Self-gravitating matter in 2D: 15 fermions (10 up, 5 down)

In the 2D continuum, with ħ = G = m = 1, 15 fermions (10 up, 5 down) have H = Σ pᵢ²/2 − Σ 1/rᵢⱼ, with 105 pairs. Bound the lowest energy E at zero total momentum.

Final and intermediate bounds are rounded outwards (lower ones down, upper ones up). Gaps come from the printed bounds.

1. Pairs. Since Σ pᵢ² = Σ (pᵢ − pⱼ)²/15, H is 2/15 of a sum over pairs of −∇² − 15/(2r), whose lowest even and odd levels are −225/4 and −25/4. Ignoring the Pauli principle, E ≥ −14·(225/4) = −787.5.
The swaps of internal states sum to at least the total content (column − row) of the Young diagram with rows 10, 5, which is 45 + 5 = 50. So on average at least 155/2 pairs are odd in space, and E ≥ −(2/15)((55/2)(225/4) + (155/2)(25/4)) = −1625/6 ≥ −270.84.

2. Each particle as a nucleus. Following Lévy-Leblond, H = Σᵢ Σⱼ (pⱼ²/28 − 1/(2rᵢⱼ)) over j ≠ i. For each i the other 14 are independent fermions with levels −7/(4n²), where n = 1/2, 3/2, 5/2, … has 1, 3, 5, … orbitals.
For ten choices of i they fill the shells as 2, 6, 6, and Σ 1/n² = 2/(1/4) + 6/(9/4) + 6/(25/4) = 872/75.
For five choices of i they fill the shells as 2, 6, 5, 1, and Σ 1/n² = 2/(1/4) + 6/(9/4) + 5/(25/4) + 1/(49/4) = 8488/735.
So E ≥ −(7/4)·(10·(872/75) + 5·(8488/735)) = −10658/35 ≥ −304.52.

3. A determinant. Fill the unit oscillator's orbitals, labelled by right and left circular quanta: (0,0) (1,0) (0,1) (2,0) (1,1) (0,2) (3,0) (2,1) (1,2) (0,3) for spin up; (0,0) (1,0) (0,1) (2,0) (1,1) for spin down. The pair distribution follows from the form factors ⟨a|e^(ik·r)|b⟩, quoted without e^(−x/2), where x = k²/2. Each mode contributes the Laguerre polynomial Lₙ(y) on the diagonal, and the squared modulus (m!/n!)y^(n−m)[Lₘ^(n−m)(y)]² between m < n quanta, with y = x/2.
The diagonal form factors sum to 15 − 13x + 23x²/8 − x³/6, whose square is 225 − 390x + 1021x²/4 − 319x³/4 + 2419x⁴/192 − 23x⁵/24 + x⁶/36.
Exchange removes the sum of all squared moduli, 10 + 10x² − 5x³ + 25x⁴/12 − x⁵/3 + x⁶/36 (spin up) and 5 + 5x²/2 − x³/2 + 9x⁴/64 (spin down).
Halving the rest, Σ⟨e^(ik·rᵢⱼ)⟩ = (105 − 195x + 971x²/8 − 297x³/8 + 83x⁴/16 − 5x⁵/16)e^(−x). By Fourier transformation, xʲe^(−x) adds to ⟨rˢ⟩ the Gaussian's value times (−s/2)(1 − s/2)…(j − 1 − s/2).
In Σ⟨1/rᵢⱼ⟩ the powers of x count as 1, 1/2, 3/4, 15/8, … times √(π/2), which gives (105 − 195/2 + 2913/32 − 4455/64 + 8715/256 − 4725/512)·√(π/2) ≥ 67.348.
No particle can lose a quantum, so the centre of mass is in its ground state, and the relative motion has the oscillator energy 26 + 14 = 40, half of it kinetic.
The best dilation gives E ≤ −67.348²/80 ≤ −56.69. Jensen's inequality with Σ⟨rᵢⱼ²⟩ = 600 would have given only −105³/(600·80) ≤ −24.11.

Result: −270.84 ≤ E ≤ −56.69. Relative to the trial state's total binding, 56.69, the gaps are 1289% (pairs), 378% (even and odd pairs) and 437% (Lévy-Leblond). As bosons in one Gaussian, the 15 would reach −(105·√(π/2))²/28 ≤ −618.50, so the Pauli principle costs at least 347.66.

Second case. With ħ = G = m = 1, 15 fermions (9 up, 6 down) have H = Σ pᵢ²/2 − Σ 1/rᵢⱼ, with 105 pairs.

1. Pairs. Since Σ pᵢ² = Σ (pᵢ − pⱼ)²/15, H is 2/15 of a sum over pairs of −∇² − 15/(2r), whose lowest even and odd levels are −225/4 and −25/4. Ignoring the Pauli principle, E ≥ −14·(225/4) = −787.5.
The swaps of internal states sum to at least the total content (column − row) of the Young diagram with rows 9, 6, which is 36 + 9 = 45. So on average at least 75 pairs are odd in space, and E ≥ −(2/15)(30·(225/4) + 75·(25/4)) = −287.5.

2. Each particle as a nucleus. Following Lévy-Leblond, H = Σᵢ Σⱼ (pⱼ²/28 − 1/(2rᵢⱼ)) over j ≠ i. For each i the other 14 are independent fermions with levels −7/(4n²), where n = 1/2, 3/2, 5/2, … has 1, 3, 5, … orbitals.
For 15 choices of i they fill the shells as 2, 6, 6, and Σ 1/n² = 2/(1/4) + 6/(9/4) + 6/(25/4) = 872/75.
So E ≥ −(7/4)·(15·(872/75)) = −305.2.

3. A determinant. Fill the unit oscillator's orbitals, labelled by right and left circular quanta: (0,0) (1,0) (0,1) (2,0) (1,1) (0,2) (3,0) (2,1) (1,2) for spin up; (0,0) (1,0) (0,1) (2,0) (1,1) (0,2) for spin down.
The diagonal form factors sum to 15 − 25x/2 + 21x²/8 − 7x³/48, whose square is 225 − 375x + 235x² − 70x³ + 2023x⁴/192 − 49x⁵/64 + 49x⁶/2304.
Exchange removes the sum of all squared moduli, 9 + 31x²/4 − 7x³/2 + 287x⁴/192 − 47x⁵/192 + 49x⁶/2304 (spin up) and 6 + 4x² − x³ + x⁴/4 (spin down).
Halving the rest, Σ⟨e^(ik·rᵢⱼ)⟩ = (105 − 375x/2 + 893x²/8 − 131x³/4 + 211x⁴/48 − 25x⁵/96)e^(−x).
In Σ⟨1/rᵢⱼ⟩ the powers of x count as 1, 1/2, 3/4, 15/8, … times √(π/2), which gives (105 − 375/4 + 2679/32 − 1965/32 + 7385/256 − 7875/1024)·√(π/2) ≥ 68.581.
No particle can lose a quantum, so the centre of mass is in its ground state, and the relative motion has the oscillator energy 25 + 14 = 39, half of it kinetic.
The best dilation gives E ≤ −68.581²/78 ≤ −60.29. Jensen's inequality with Σ⟨rᵢⱼ²⟩ = 585 would have given only −105³/(585·78) ≤ −25.36.

Result: −287.5 ≤ E ≤ −60.29. Relative to the trial state's total binding, 60.29, the gaps are 1206% (pairs), 377% (even and odd pairs) and 406% (Lévy-Leblond). As bosons in one Gaussian, the 15 would reach −(105·√(π/2))²/28 ≤ −618.50, so the Pauli principle costs at least 331.